Closed-form bounds for a C₁₄H₁₄ non-Kekulé diradical with one hexagon in the Hubbard model

The molecule is C₁₄H₁₄, with the SMILES [CH2]C(=C)C(=C)c1ccc(C=C)c([CH2])c1. Its 14 carbons, numbered in that order, have one π orbital each, and the 14 bonds are 1–2–3, 4–5, 6–7–8–9–10–11, 12–13, 2–4, 4–6, 6–14, 9–12 and 12–14. The Hamiltonian is H = −t Σ hᵢⱼ + U Σ nᵢ↑nᵢ↓, where hᵢⱼ = Σσ (c†ᵢσ cⱼσ + h.c.) hops along a bond. Here t = 1 and U = 2.4, so energies are in units of t.

We bracket E₀, the lowest energy of this finite lattice model with 14 π electrons, from the bond graph and its spectrum. Working figures are rounded, while bounds come from interval arithmetic.

Bounds are rounded outwards (lower ones down, upper ones up), and working figures to the nearest. Gaps and percentages come from the printed bounds.

The graph is bipartite, with the eight atoms 1, 3, 4, 7, 9, 11, 13 and 14 on one sublattice and six on the other, so by Lieb's theorem the ground state has spin 1. Its adjacency matrix A has two zero eigenvalues, and the others are ±x, where y = x² solves y⁶ − 14y⁵ + 72y⁴ − 171y³ + 195y² − 98y + 16 = 0. So x = 2.33293, 1.97594, 1.41421, 1.24541, 0.89323 and 0.55157. Dropping the repulsion gives E₀ ≥ −2Σx ≥ −16.827.

Langer and Mattis's bound splits H − 8.4 by spin, into two copies of Tσ + 0.6Σsᵢ(nᵢσ − ½), where Tσ is one spin's hopping and sᵢ = 2nᵢ,−σ − 1 = ±1 is conserved. With s the diagonal matrix of those signs, each is at least −½tr√(A² + 0.36 − 0.6(As + sA)). Changing sign on one sublattice reverses only the last term, so by concavity it can be dropped:
E₀ ≥ 8.4 − tr√(A² + 0.36) ≈ 8.4 − 2(2.4089 + 2.0650 + 1.5362 + 1.3824 + 1.0760 + 0.8150) − 2×0.6 = −11.3670, and the certified bound is E₀ ≥ −11.368.

Counting closed walks avoids the eigenvalues. From tr A² = 28, Jensen's inequality gives E₀ ≥ 8.4 − 14√(2 + 0.36) ≥ −13.108. The graph has 14 bonds, 19 two-bond paths, 23 three-bond paths, five three-armed stars and one 6-cycle, so tr A⁴ = 2×14 + 4×19 = 104 and tr A⁶ = 2×14 + 12×19 + 6×23 + 12×5 + 12×1 = 466. The Gauss rule with these moments of y = x² has nodes at the roots of 56y² − 301y + 186, 0.7123 and 4.6627, with weights 9.4365 and 4.5635. It can only overestimate √(y + 0.36), whose fourth derivative is negative, so E₀ ≥ −11.600, which recovers 87% of the 1.740 that Jensen lost.

For upper bounds, let the two spins fill the negative levels of −A with opposite staggered potentials ±Δ. At Δ = 0.7, with ω = √(x² + Δ²), each eigenvalue ±x contributes −x²/ω to the hopping energy and Δ/ω to the total staggered moment.

x | eigenvalues | ω | x²/ω | Δ/ω
2.33293 | 2 | 2.4357 | 2.2345 | 0.2874
1.97594 | 2 | 2.0963 | 1.8625 | 0.3339
1.41421 | 2 | 1.5780 | 1.2674 | 0.4436
1.24541 | 2 | 1.4287 | 1.0856 | 0.4900
0.89323 | 2 | 1.1348 | 0.7031 | 0.6168
0.55157 | 2 | 0.8912 | 0.3414 | 0.7855
0.00000 | 2 | 0.7000 | 0.0000 | 1.0000

The hopping energy is −14.9890, and the moment per atom is m = 0.56531. Each atom's double occupancy is (1 − mᵢ²)/4, and uneven moments only lower the total, so this spin-density wave's repulsion is at most 8.4(1 − m²) ≈ 5.7156, and E₀ ≤ −9.273. A self-consistent unrestricted determinant reaches −9.438, with |n↑ − n↓| = 0.76 (1, 3, 13), 0.68 (5), 0.63 (11), 0.48 (14), 0.46 (10), 0.43 (7), 0.41 (4, 8), 0.38 (2), 0.37 (9) and 0.34 (6, 12) on the atoms in brackets.

A product of singlets puts the six-electron ground state on the hexagon {6, 7, 8, 9, 12, 14} (at most −4.9928) and the two-electron one on 2–3, 4–5 and 10–11 (1.2 − √5.44 = −1.1324 each), and leaves one electron on each of atoms 1 and 13. The other five bonds average to zero, so E₀ ≤ −8.389.

With the unrestricted determinant, −11.368 ≤ E₀ ≤ −9.438, a gap of 20% of that state's binding energy from separate atoms. The ground state is also a trial state at any other U′, with energy E₀ + (U′ − 2.4)D, where D = Σ⟨nᵢ↑nᵢ↓⟩. Langer and Mattis's bound is −16.827 at U′ = 0 and −6.507 at U′ = 7, so (−6.507 + 9.438)/4.6 ≤ D ≤ (−9.438 + 16.827)/2.4. The mean double occupancy D/14 therefore lies between 0.045 and 0.220.